Keeping one direction of a positive remainder for a linear rotor in an axial field

(a) A linear rotor has H = L² + V with V = −4 cos θ + 4 cos²θ − 2 cos³θ, in units of its rotational constant. E₀ is its lowest energy with L_z = 2. Compare V with a solvable potential, then improve that bound by the Cauchy–Schwarz inequality.
(b) As in (a), with V = −4 cos θ + 4 cos²θ − 4 cos³θ.
(c) As in (a), with V = −4 cos θ + 4 cos²θ − 10 cos³θ.

Bounds are rounded outwards (lower ones down, upper ones up). Percentages come from the rounded numbers as printed.

(a) Writing ψ = f(θ) sin²θ e^(2iϕ) turns H into −∇² + V on f, where ∇²f = f″ + 5f′ cot θ, with weight sin⁵θ, and V gains the constant 6. With c = cos θ ∈ [−1, 1] and the constant 6 included, V = −2c³ + 4c² − 4c + 6.

Without V, H₀ has the levels n(n + 5), with φ = 1 at energy e₀ = 0 and a gap Δ = 6 above it. The remainder P = V − 4 is nonnegative,
  V − 4 = −2c³ + 4c² − 4c + 2 = (1 − c)[2(c − 1/2)² + 3/2] ≥ 0
and dropping it gives E₀ ≥ 4.

Keep instead P ≥ |Pφ⟩⟨Pφ|/⟨P⟩ and H₀ ≥ e₀ + Δ(1 − |φ⟩⟨φ|). Their sum exceeds e₀ by at least the lower eigenvalue δ of a 2 × 2 matrix on the span of φ and Pφ, with trace Δ + ⟨P²⟩/⟨P⟩ and determinant Δ⟨P⟩. Averaging over the normalized measure, ⟨cⁿ⁺²⟩/⟨cⁿ⟩ = (n + 1)/(n + 7) and odd moments vanish, so ⟨c²⟩ = 1/7, ⟨c⁴⟩ = 1/21 and ⟨c⁶⟩ = 5/231. Then
  ⟨P⟩ = ⟨−2c³ + 4c² − 4c + 2⟩ = 4/7 + 2 = 18/7
  ⟨P²⟩ = ⟨4c⁶ − 16c⁵ + 32c⁴ − 40c³ + 32c² − 16c + 4⟩ = 20/231 + 32/21 + 32/7 + 4 = 112/11
  trace = 6 + (112/11)/(18/7) = 986/99 and determinant = 108/7
so E₀ ≥ 4 + δ = 4 + 493/99 − √((493/99)² − 108/7) > 5.918. From above, φ itself gives E₀ ≤ 4 + 18/7 = 46/7 < 6.572.

Take f = 1 + 3c/4 + c²/4, so that f′ = (−c/2 − 3/4) sin θ. With the same moments,
  norm = ⟨c⁴/16 + 3c³/8 + 17c²/16 + 3c/2 + 1⟩ = 1/336 + 17/112 + 1 = 97/84
  kinetic = ⟨−c⁴/4 − 3c³/4 − 5c²/16 + 3c/4 + 9/16⟩ = −1/84 − 5/112 + 9/16 = 85/168
  potential = ⟨−c⁷/8 − c⁶/2 − 7c⁵/8 + c⁴/8 + 2c³ + 35c²/8 + 5c + 6⟩ = −5/462 + 1/168 + 5/8 + 6 = 2039/308
and E₀ ≤ (85/168 + 2039/308)/(97/84) = 13169/2134 < 6.172.

So 5.918 ≤ E₀ ≤ 6.172, a gap of 3.1% of the height above the bottom of the well (8.14). Numerically (uncertified) E₀ ≈ 6.1379. On the same scale the lower bounds 4.000 and 5.918 miss it by 26% and 2.7%, and the upper bounds 6.572 and 6.172 by 5.3% and 0.42%. The projection recovers 90% of what dropping P lost.

(b) With c = cos θ ∈ [−1, 1] and the constant 6 included, V = −4c³ + 4c² − 4c + 6.

Without V, H₀ has the levels n(n + 5), with φ = 1 at energy e₀ = 0 and a gap Δ = 6 above it. The remainder P = V − 2 is nonnegative,
  V − 2 = −4c³ + 4c² − 4c + 4 = (1 − c)(4c² + 4) ≥ 0
and dropping it gives E₀ ≥ 2.

Averaging over the normalized measure, ⟨cⁿ⁺²⟩/⟨cⁿ⟩ = (n + 1)/(n + 7) and odd moments vanish, so ⟨c²⟩ = 1/7, ⟨c⁴⟩ = 1/21 and ⟨c⁶⟩ = 5/231. Then
  ⟨P⟩ = ⟨−4c³ + 4c² − 4c + 4⟩ = 4/7 + 4 = 32/7
  ⟨P²⟩ = ⟨16c⁶ − 32c⁵ + 48c⁴ − 64c³ + 48c² − 32c + 16⟩ = 80/231 + 16/7 + 48/7 + 16 = 5888/231
  trace = 6 + (5888/231)/(32/7) = 382/33 and determinant = 192/7
so E₀ ≥ 2 + δ = 2 + 191/33 − √((191/33)² − 192/7) > 5.32. From above, φ itself gives E₀ ≤ 2 + 32/7 = 46/7 < 6.58.

Take f = 1 + c, so that f′ = −sin θ. With the same moments,
  norm = ⟨c² + 2c + 1⟩ = 1/7 + 1 = 8/7
  kinetic = ⟨−c² + 1⟩ = −1/7 + 1 = 6/7
  potential = ⟨−4c⁵ − 4c⁴ + 2c² + 8c + 6⟩ = −4/21 + 2/7 + 6 = 128/21
and E₀ ≤ (6/7 + 128/21)/(8/7) = 73/12 < 6.09.

So 5.32 ≤ E₀ ≤ 6.09, a gap of 7.7% of the height above the bottom of the well (10.0). Numerically (uncertified) E₀ ≈ 6.015. On the same scale the lower bounds 2.00 and 5.32 miss it by 40% and 7.0%, and the upper bounds 6.58 and 6.09 by 5.7% and 0.75%. The projection recovers 83% of what dropping P lost.

(c) With c = cos θ ∈ [−1, 1] and the constant 6 included, V = −10c³ + 4c² − 4c + 6.

Without V, H₀ has the levels n(n + 5), with φ = 1 at energy e₀ = 0 and a gap Δ = 6 above it. The remainder P = V + 4 is nonnegative,
  V + 4 = −10c³ + 4c² − 4c + 10 = (1 − c)[10(c + 3/10)² + 91/10] ≥ 0
and dropping it gives E₀ ≥ −4.

Averaging over the normalized measure, ⟨cⁿ⁺²⟩/⟨cⁿ⟩ = (n + 1)/(n + 7) and odd moments vanish, so ⟨c²⟩ = 1/7, ⟨c⁴⟩ = 1/21 and ⟨c⁶⟩ = 5/231. Then
  ⟨P⟩ = ⟨−10c³ + 4c² − 4c + 10⟩ = 4/7 + 10 = 74/7
  ⟨P²⟩ = ⟨100c⁶ − 80c⁵ + 96c⁴ − 232c³ + 96c² − 80c + 100⟩ = 500/231 + 32/7 + 96/7 + 100 = 27824/231
  trace = 6 + (27824/231)/(74/7) = 574/33 and determinant = 444/7
so E₀ ≥ −4 + δ = −4 + 287/33 − √((287/33)² − 444/7) > 1.20. From above, φ itself gives E₀ ≤ −4 + 74/7 = 46/7 < 6.58.

Take f = 1 + c + c², so that f′ = (−2c − 1) sin θ. With the same moments,
  norm = ⟨c⁴ + 2c³ + 3c² + 2c + 1⟩ = 1/21 + 3/7 + 1 = 31/21
  kinetic = ⟨−4c⁴ − 4c³ + 3c² + 4c + 1⟩ = −4/21 + 3/7 + 1 = 26/21
  potential = ⟨−10c⁷ − 16c⁶ − 26c⁵ − 10c⁴ − 2c³ + 14c² + 8c + 6⟩ = −80/231 − 10/21 + 2 + 6 = 1658/231
and E₀ ≤ (26/21 + 1658/231)/(31/21) = 1944/341 < 5.71.

So 1.20 ≤ E₀ ≤ 5.71, a gap of 29% of the height above the bottom of the well (15.5). Numerically (uncertified) E₀ ≈ 5.515. On the same scale the lower bounds −4.00 and 1.20 miss it by 61% and 28%, and the upper bounds 6.58 and 5.71 by 6.9% and 1.3%. The projection recovers 55% of what dropping P lost. Temple's inequality can't use this φ and this gap, because ⟨P⟩ ≥ Δ.